A correlation in the three-state Potts antiferromagnet on the Lieb lattice

The infinite Lieb lattice has sites A, B and C in each cell (x,y). The bonds are A–B, A–B(−1,0), A–C, A–C(0,−1) and their translates, where a bare letter means cell 0. Each site has one of the colours a, b, c, and δᵢⱼ is 1 for equal colours and 0 otherwise. The Boltzmann weight has a factor (1/6)^δᵢⱼ for each bond. Bound ⟨δᵢⱼ⟩ on sites A and C(0,−1), averaged over the lattice's symmetries, in any periodic Gibbs state.

Bounds are rounded outwards (lower ones down, upper ones up), and the gaps between them come from the printed numbers.

Averaging over lattice symmetries and permuting the colours keeps a state Gibbs. In a Gibbs state any finite set of free sites has Boltzmann probabilities given its boundary (the Dobrushin–Lanford–Ruelle equations), but the boundary's distribution is unknown. So any quantity's average lies between its least and greatest conditional mean, and terms that average to zero by symmetry may be added to it first. The tables give these conditional means, with one boundary state for each distinct row of means, and in each ⟨X⟩ is the wanted average.

Let site 0 = B be free, with the boundary 1 = A, 2 = A(1,0). Take X = (δ₀₁ + δ₀₂)/2.
boundary | odds a:b:c | X
aa | 1:36:36 | 1/73
ab | 1:1:6 | 1/8
X is least at aa, so ⟨X⟩ ≥ 1/73. X is greatest at ab, so ⟨X⟩ ≤ 1/8.

Let sites 0 = B(−1,0) and 1 = A be free, with the boundary 2 = A(−1,0), 3 = B, 4 = C, 5 = C(0,−1). Take X = δ₀₁ and Y = (δ₀₂ + δ₁₃ + δ₁₄ + δ₁₅)/4. By symmetry ⟨X⟩ = ⟨Y⟩.
boundary | X | Y | X − (4/7)(X − Y) | X − (3/16)(X − Y)
aaaa | 0.125 | 0.034 | 0.073 | 0.108
aaab | 0.12111 | 0.08222 | 0.099 | 0.11382
aabb | 38/369 | 0.086 | 0.093 | 0.100
aabc | 1/13 | 7/26 | 0.187 | 0.113
abbb | 0.058 | 0.016 | 0.034 | 0.050
abbc | 1/38 | 77/1976 | 58/1729 | 0.029
X − (4/7)(X − Y) is least at abbc, so ⟨X⟩ ≥ 58/1729. X − (3/16)(X − Y) is greatest at aaab, so ⟨X⟩ ≤ 0.1139.

Let sites 0 = C(0,−1), 1 = B(−1,0) and 2 = A be free, with the boundary 3 = A(0,−1), 4 = A(−1,0), 5 = B, 6 = C. Take X = (δ₀₂ + δ₁₂)/2, Y = (δ₂₅ + δ₂₆)/2, V = (δ₀₅ + δ₁₆)/2 and W = δ₅₆. By symmetry ⟨X⟩ = ⟨Y⟩ and ⟨V⟩ = ⟨W⟩.
boundary | X | Y | V | W | X + (6/5)(X − Y) + (3/25)(V − W) | X − (1/9)(X − Y)
aaaa | 0.1215 | 0.0311 | 0.1215 | 1 | 0.125 | 0.111
aaab | 0.0974 | 0.1779 | 0.3582 | 0 | 0.044 | 0.106
aabb | 0.04794 | 64/7697 | 0.56697 | 1 | 0.0435 | 0.044
aabc | 13/469 | 0.063 | 228/469 | 0 | 0.044 | 0.032
abaa | 0.091 | 73/4429 | 0.355 | 1 | 0.103 | 0.083
abab | 369/3472 | 73/434 | 369/3472 | 0 | 0.045 | 221/1953
abac | 51/688 | 0.108 | 0.303 | 0 | 0.070 | 0.078
abba | 369/3472 | 73/434 | 2089/3472 | 0 | 0.104 | 221/1953
abbc | 51/688 | 0.108 | 0.565 | 0 | 0.101 | 0.078
abcc | 19/272 | 2/221 | 0.617 | 1 | 0.097 | 0.063
X + (6/5)(X − Y) + (3/25)(V − W) is least at aabb, so ⟨X⟩ ≥ 0.0435. X − (1/9)(X − Y) is greatest at abab and abba, so ⟨X⟩ ≤ 221/1953.

Using every such identity gives a linear program for the boundary states' probabilities. Each row below adds one set of free sites, which replaces any that it contains. Gaps are relative to |⟨δᵢⱼ⟩ − 1/3|, the distance from random states, which is 0.258 at the last row's midpoint.
region added | unknowns | ⟨δᵢⱼ⟩ ≥ | ⟨δᵢⱼ⟩ ≤ | gap | time
each single site | 8 | 0.013 | 0.125 | 43% | 0.01 s
B(−1,0), A | 10 | 0.036 | 0.114 | 30% | 0.01 s
B(−1,0), A, B | 8 | 0.043 | 0.113 | 27% | <0.01 s
C(0,−1), B(−1,0), A | 18 | 0.043 | 0.091 | 19% | 0.02 s
C(0,−1), B(−1,0), A, B | 10 | 0.043 | 0.086 | 17% | 0.01 s
C(0,−1), B(−1,0), A, B, C | 6 | 0.043 | 0.086 | 17% | 0.01 s
C(0,−1), B(−1,0), A, B, C, A(0,1) | 70 | 0.067 | 0.083 | 6.2% | 0.7 s
B(−1,0), A, B, C, B(−1,1), A(0,1), B(0,1) | 114 | 0.068 | 0.082 | 5.4% | 2 s

In row 6, the range is [0.043, 0.086] from one region and its own symmetries alone, the same with identities between single sites and the same with those between pairs. With the weight (1/6)^(δᵢⱼ) changed to w^(δᵢⱼ), row 6 gives [0.008, 0.030] at w = 1/20, [0.020, 0.055] at w = 1/10, [0.079, 0.119] at w = 1/4 and [0.146, 0.172] at w = 2/5.